Heat-bath dynamics of sequences of 5 letters with forbidden neighbours

Each site of an infinite chain holds one of a, b, c, d, e. There may be no string be, cc, dd, de, eb, ed or ee. All allowed configurations have equal weight. At rate 1 each site is redrawn given all the others. Bound the generator's gap Δ in equilibrium.

All bounds are rounded outwards (lower ones down, upper ones up). The percentage width comes from the printed bounds, as does the percentage after “at least”, which is rounded down.

Minus the generator is H = Σhᵢ, with projectors hᵢ = 1 − (conditional average over site i). In each context, with a dot for that site, the odds of a:b:c:d:e are
1:1:1:1:1 in a·a
1:1:1:1:0 in a·b b·a b·b
1:1:0:1:1 in a·c c·a c·c
1:1:1:0:0 in a·d b·d d·a d·b d·d
1:0:1:0:0 in a·e b·e d·e e·a e·b e·d e·e
1:1:0:1:0 in b·c c·b
1:1:0:0:0 in c·d d·c
Elsewhere its value is forced.
The moves connect all fillings of 2 or more sites, so only constants are invariant.

Path coupling gives Δ ≥ κ if a one-site difference between two copies always heals faster, by κ, than it spreads. The same update rule extends to forbidden configurations, so the copies may pass through those. The difference heals at rate 1, and spreads at the total variation by which it shifts a neighbour's law. When the site beyond is a, b, c, d, e, that is:
difference | either side | worst total
a/b | 1/5, 0, 1/4, 0, 0 | 1/2
a/c | 1/5, 1/4, 0, 1/3, 1/2 | 1
a/d | 2/5, 1/4, 1/2, 0, 0 | 1
a/e | 3/5, 1/2, 3/4, 1/3, 0 | 3/2
b/c | 1/4, 1/4, 1/4, 1/3, 1/2 | 1
b/d | 1/4, 1/4, 1/3, 0, 0 | 2/3
b/e | 1/2, 1/2, 2/3, 1/3, 0 | 4/3
c/d | 1/2, 1/3, 1/2, 1/3, 1/2 | 1
c/e | 3/4, 2/3, 3/4, 1/2, 1/2 | 3/2
d/e | 1/3, 1/3, 1/2, 1/3, 0 | 1
So κ = 1 − 3/2 = −1/2, which fails.

On 2 free sites (in parentheses) between fixed ones, the slowest blocks of H are
a(18 fillings, from aa)a: eigenvalues 0, 1/2, 0.771, 0.824, 0.897, …
a(16 fillings, from aa)b (and 1 more with this spectrum): eigenvalues 0, 0.572, 0.815, 0.864, 1, …
a(14 fillings, from aa)c (and 1 more with this spectrum): eigenvalues 0, 0.546, 0.718, 0.794, 1, …
a(13 fillings, from aa)d (and 1 more with this spectrum): eigenvalues 0, (4 − √2)/4, (20 − √10)/20, 1 (×2), (20 + √10)/20, …
b(13 fillings, from aa)c (and 1 more with this spectrum): eigenvalues 0, (11 − √13)/12, (13 − √13)/12, 1 (×2), (11 + √13)/12, …
c(10 fillings, from aa)c: eigenvalues 0, 1/2, 2/3, 3/4, 5/4, …
d(aa,ac,ba,bc,ca)e (and 1 more with this spectrum): [[7,−3,−2,0,−2], [−3,6,0,−3,0], [−2,0,7,−3,−2], [0,−3,−3,6,0], [−2,0,−2,0,4]]/6, characteristic polynomial x(x − 1)(x − 2)(6x² − 12x + 5), eigenvalues 0, (6 − √6)/6, 1, (6 + √6)/6, 2
e(aa,ac,ca)e: [[2,−1,−1], [−1,1,0], [−1,0,1]]/2, eigenvalues 0, 1/2, 3/2

A short certificate, checked exactly, is M = {h₁,h₂} + ΣᵢΣ_P aᵢ(P) Pᵢ ≥ 0, where h = ΣP, with one projector P for each context:
context | a₁, a₂ | 1 − Σa
a·a, b·b, e·b | 0.45, 0.46 | 0.09
a·b, b·d, c·b | 0.6, 0.31 | 0.09
a·c, e·a | 0.5, 0.41 | 0.09
a·d | 0.55, 0.36 | 0.09
a·e, b·e, c·c, d·a, d·d, e·e | 0.4, 0.51 | 0.09
b·a | 0.25, 0.66 | 0.09
b·c, d·b | 0.3, 0.61 | 0.09
c·a | 0.42, 0.49 | 0.09
c·d | 1.15, −0.24 | 0.09
d·c | −0.25, 1.16 | 0.09
d·e | 0, 0.91 | 0.09
e·d | 0.8, 0.11 | 0.09
The anticommutators have total weight 1 at distance 1, as in H², and farther terms commute and have products ≥ 0. So the translates of M add up to at most H² − 0.09H, and Δ ≥ 0.09.

The transfer matrix on a, b, c, d, e is [[1,1,1,1,1], [1,1,1,1,0], [1,1,0,1,1], [1,1,1,0,0], [1,0,1,0,0]]. From x⁵ − 2x⁴ − 7x³ − x² + 3x + 1 = 0 its top eigenvalue is 3.835, with eigenvector (1, 0.8781, 0.7932, 0.6965, 0.4675). Unrounded, these give P(a) = 0.3222, P(b) = 0.2484, P(c) = 0.2027, P(d) = 0.1563, P(e) = 0.0704.

Upper bounds. A test function Σₓe^(ikx)uₓ gives Δ ≤ f/S, its Dirichlet form over its variance, per site. Below, [w] is 1 where the string w occurs and 0 elsewhere. For u = [c] at k = π, f sums probability × rate × |change|² over one direction of each move that contributes: a(c→a)a 0.0219 × 1/5 × 1; a(c→a)b 0.0192 × 1/4 × 1; a(c→a)d 0.0153 × 1/3 × 1; a(c→a)e 0.0102 × 1/2 × 1; a(c→b)a 0.0219 × 1/5 × 1; a(c→b)b 0.0192 × 1/4 × 1; a(c→b)d 0.0153 × 1/3 × 1; a(d→c)a 0.0219 × 1/5 × 1; a(d→c)b 0.0192 × 1/4 × 1; a(e→c)a 0.0219 × 1/5 × 1; b(c→a)a 0.0192 × 1/4 × 1; b(c→a)b 0.0169 × 1/4 × 1; b(c→a)d 0.0134 × 1/3 × 1; b(c→a)e 0.00899 × 1/2 × 1; b(c→b)a 0.0192 × 1/4 × 1; b(c→b)b 0.0169 × 1/4 × 1; b(c→b)d 0.0134 × 1/3 × 1; b(d→c)a 0.0192 × 1/4 × 1; b(d→c)b 0.0169 × 1/4 × 1; d(c→a)a 0.0153 × 1/3 × 1; d(c→a)b 0.0134 × 1/3 × 1; d(c→a)d 0.0106 × 1/3 × 1; d(c→a)e 0.00713 × 1/2 × 1; d(c→b)a 0.0153 × 1/3 × 1; d(c→b)b 0.0134 × 1/3 × 1; d(c→b)d 0.0106 × 1/3 × 1; e(c→a) 0.0312 × 1/2 × 1. S is the Fourier sum of the covariances at all distances, and both come from unrounded values. The best few distinct bounds from each length of string, with k the best multiple of π/2 or π/3 for each u:
u | mean | covariance at distance 0, 1, … | k | S | f | Δ ≤
[c] | 0.203 | 0.162, −0.0411, 0.0140 | π | 0.289 | 0.133 | 0.461
[d] | 0.156 | 0.132, −0.0244, 0.00745 | π | 0.2029 | 0.1158 | 0.571
[c] − [d] | 0.0464 | 0.357, −0.0950, 0.0364 | π | 0.664 | 0.285 | 0.430
[c] − [e] | 0.132 | 0.256, −0.0798, 0.0310 | π | 0.516 | 0.196 | 0.380
[ae] | 0.0393 | 0.0377, −0.00154, 0.00113 | π | 0.0437 | 0.0461 | 1.06
[ce] | 0.0312 | 0.0302, −0.000970, 0.00115 | π | 0.0358 | 0.0389 | 1.09
Optimizing u on 2, 3, 4 sites (13, 52, 197 parameters, 0.1 s) gives Δ ≤ 0.305, 0.298, 0.297 at k = π.

Lower bounds. Let εₘ be the least nonzero level of m consecutive terms with the worst fixed boundary. Terms more than 1 apart commute, so their products are ≥ 0, and ‖h‖ ≤ 1. Squaring the block and adding its translates, as Knabe did, then gives Δ ≥ (mεₘ − 1)/(m − 1). Gosset and Mozgunov's weights j(m + 1 − j) on the terms give (25/21)(ε₄ − 1/5) at m = 4. More flexibly, a semidefinite program makes Σᵢⱼhᵢhⱼ/(m − |i − j|) − γΣhᵢ/m + Y⊗1 − 1⊗Y ≥ 0 on the block, where Y acts on the excited states of m − 1 terms, within each class of strings that they connect. Over all translates Y cancels and only distant products are missing, so H² ≥ γH and Δ ≥ γ.
m | largest matrix | εₘ ≥ | that boundary | Knabe | Gosset–Mozgunov | unknowns in Y | γ | seconds
2 | 18 | 1/2 | a…a | none | none | 76 | 0.119 | 0.1
3 | 70 | 0.4125 | a…a | 0.118 | 5/32 | 1464 | 0.282 | 2
4 | 267 | 0.3743 | a…a | 0.165 | 0.2075 | – | not run | 0.2

What mattered at m = 3. Each version of that inequality is limited by a worst block state (uncertified), whose products at distance 0, 1, … add up to about the best γ, in units of its energy. With Y = 0 it has 24, 52, 24% of its energy on successive terms, whereas Y forces equal shares.
version | % of its energy in the leading contexts | products by distance | γ
Y = 0 | a·a: 35, a·b: 10, b·a: 10, a·c: 8, the rest: 37 | 1.000, −0.886, 0.025 | 0.139
no products beyond distance 1 | a·a: 26, a·b: 10, b·a: 10, b·b: 9, the rest: 45 | 1.000, −0.841 | 0.158
full | a·a: 24, a·b: 10, b·a: 10, a·c: 9, the rest: 47 | 1.000, −0.733, 0.016 | 0.282

So 0.282 ≤ Δ ≤ 0.297, a width of 5.1% of the upper bound. The level ε₄ exceeds Δ by at least 26%.